Grand potential of free fermions on a three-dimensional net with coordination 4 and 6 at T = 1/4

The infinite net has sites A, B, C and D in each cell (r₁,r₂,r₃). The bonds are A–A(1,0,0), A–B, A–B(0,−1,0), A–C, A–C(0,0,−1), B–B(1,0,0), B–D, B–D(0,0,−1), C–C(1,0,0), C–D, C–D(0,−1,0) and their translates, where a bare letter means cell 0. Spinless fermions hop with the one-particle matrix h, whose elements are −1 on every bond, with site energies −1 on A, B, C and 1 on D measured from the chemical potential. With Boltzmann's constant 1, bound W = −1/4 − T ln 2 − Ω, where Ω is the grand potential per site.

Bounds are rounded outwards (lower ones down, upper ones up), and the gaps between them come from the printed numbers.

Over h's eigenvalues ε, Ω = ⟨ε⟩/2 − T⟨ln 2cosh(ε/2T)⟩. So W is the mean of g(x) = (1/4) ln cosh(2√x) over the spectrum of x = h². As a sum of T ln(1 + x/ν²) over Matsubara frequencies ν, g has derivatives of alternating sign. The largest absolute row sum of h is 7, so x ≤ 49.

Summing the squares in a row of hᵏ gives the diagonal of h²ᵏ.
At A, h²: 7×1² = 7; h⁴: 7² + 18×2² + 6×1² = 127; h⁶: 19² + 6×18² + 8×6² + 8×4² + 30×3² + 4×2² + 6×1² = 3013; h⁸: 127² + 2×64² + 12×56² + 4×40² + 6×34² + 16×12² + 16×10² + 16×8² + 20×6² + 30×4² + 6×1² = 81423.
At B and C, h²: 7×1² = 7; h⁴: 7² + 12×2² + 10×1² = 107; h⁶: 2×18² + 2×16² + 15² + 2×12² + 4×6² + 8×5² + 4×4² + 20×3² + 4×2² + 16×1² = 2293; h⁸: 107² + 6×56² + 4×50² + 2×48² + 2×34² + 2×28² + 4×27² + 2×24² + 8×16² + 10×12² + 8×10² + 8×9² + 12×8² + 8×6² + 28×4² + 4×3² + 8×2² + 10×1² = 59339.
At D, h²: 5×1² = 5; h⁴: 5² + 4×2² + 12×1² = 53; h⁶: 4×12² + 5² + 10×4² + 8×3² + 4×2² + 32×1² = 881; h⁸: 53² + 4×40² + 8×27² + 4×20² + 4×12² + 24×8² + 12×6² + 18×4² + 16×2² + 20×1² = 19557.

For k = 0, 1, …, the moments mₖ = ⟨xᵏ⟩ begin 1, 13/2, 197/2, 2120, 109829/2, 1583889, 48914404, 3166433801/2. The means of (49 − x)xᵏ begin 85/2, 220, 5413/2, 97931/2, 2213843/2, 28696157.

A Gauss, Radau or Lobatto rule replaces the spectrum by a few weighted nodes with the same moments up to order K, fixing none, one or both ends of x's range as nodes. The others are the roots of a polynomial that is orthogonal under the weight which vanishes at those ends. The rule integrates a Hermite interpolant of g, whose remainder has one sign, so rules with a node at 0 give lower bounds and the others upper bounds.
K = 1: Lobatto gives (85/98) g(0) + (13/98) g(49), so W ≥ 0.441.
   Gauss gives g(13/2), so W ≤ 1.102.
K = 2: Radau gives (225/394) g(0) + (169/394) g(197/13), so W ≥ 0.760.
   Radau gives (289/298) g(88/17) + (9/298) g(49) ≈ 0.9352 + 0.1005, so W ≤ 1.036.
K = 3: Lobatto gives 0.5024 g(0) + 0.4873 g(5413/440) + 0.01031 g(49) ≈ 0 + 0.770 + 0.034, so W ≥ 0.804.
   Gauss, from the roots of 75x² − 1973x + 5437, gives 0.8318 g(3.128) + 0.1682 g(23.18) ≈ 0.592 + 0.376, so W ≤ 0.968.
K = 4: Radau, from the roots of 5437x² − 197499x + 1219571, gives 0.3865 g(0) + 0.5327 g(7.888) + 0.08082 g(28.44) ≈ 0 + 0.656 + 0.201, so W ≥ 0.857.
   Radau, from the roots of 88835x² − 1980805x + 4596357, gives 0.77960 g(2.6309) + 0.21650 g(19.667) + 0.0039011 g(49) ≈ 0.497 + 0.443 + 0.013, so W ≤ 0.953.
K = 5: Lobatto, from the roots of x² − 32.198719x + 173.54696, gives 0.3526 g(0) + 0.5376267 g(6.845041) + 0.10819721 g(25.353678) + 0.0015658 g(49) ≈ 0 + 0.610137 + 0.253651 + 0.005209, so W ≥ 0.868.
   Gauss, from the roots of 942744x³ − 43943613x² + 466600147x − 703072355, gives 0.65755 g(1.800) + 0.29700 g(13.04) + 0.045447 g(31.77) ≈ 0.328 + 0.485 + 0.120, so W ≤ 0.933.

Gaps are relative to the last row's midpoint, W ≈ 0.907, and some odd K are skipped.
K | W ≥ | W ≤ | gap/W
6 | 0.885 | 0.928 | 4.7%
7 | 0.889 | 0.920 | 3.4%
8 | 0.896 | 0.917 | 2.3%
10 | 0.901 | 0.913 | 1.3%
12 | 0.9040 | 0.9096 | 0.62%
14 | 0.9053 | 0.9083 | 0.33%
These rules and 14 exact moments took 0.6 s. The high-temperature series begins 13/4 − 197/6 + 6784/9 − 7468372/315 ≈ −22985, with growing terms. Over a range of T, K = 8 gives:
T | W ≥ | W ≤
1 | 0.572214 | 0.572294
1/2 | 0.7694 | 0.7731
1/4 | 0.896 | 0.917
1/8 | 0.962 | 1.002
1/16 | 0.995 | 1.045

Now reverse the hopping's sign on the A–A(1,0,0) and C–C(1,0,0) bonds.
At A, h²: 7×1² = 7; h⁴: 7² + 14×2² + 6×1² = 111; h⁶: 19² + 2×18² + 4×14² + 4×6² + 22×3² + 12×2² + 14×1² = 2197.
At B, h²: 7×1² = 7; h⁴: 7² + 8×2² + 10×1² = 91; h⁶: 15² + 2×14² + 4×12² + 4×4² + 12×3² + 4×2² + 32×1² = 1413.
At C, h²: 7×1² = 7; h⁴: 7² + 12×2² + 10×1² = 107; h⁶: 2×18² + 2×16² + 15² + 2×12² + 4×6² + 4×4² + 20×3² + 4×2² + 24×1² = 2101.
At D, h²: 5×1² = 5; h⁴: 5² + 4×2² + 12×1² = 53; h⁶: 4×12² + 5² + 8×3² + 12×2² + 32×1² = 753.
The moments become 1, 13/2, 181/2, 1616, 66725/2, 761809, …, first differing at m₂. At K = 14 the new 0.9035 ≤ W ≤ 0.9056 still overlaps the old range, so which is lower stays open.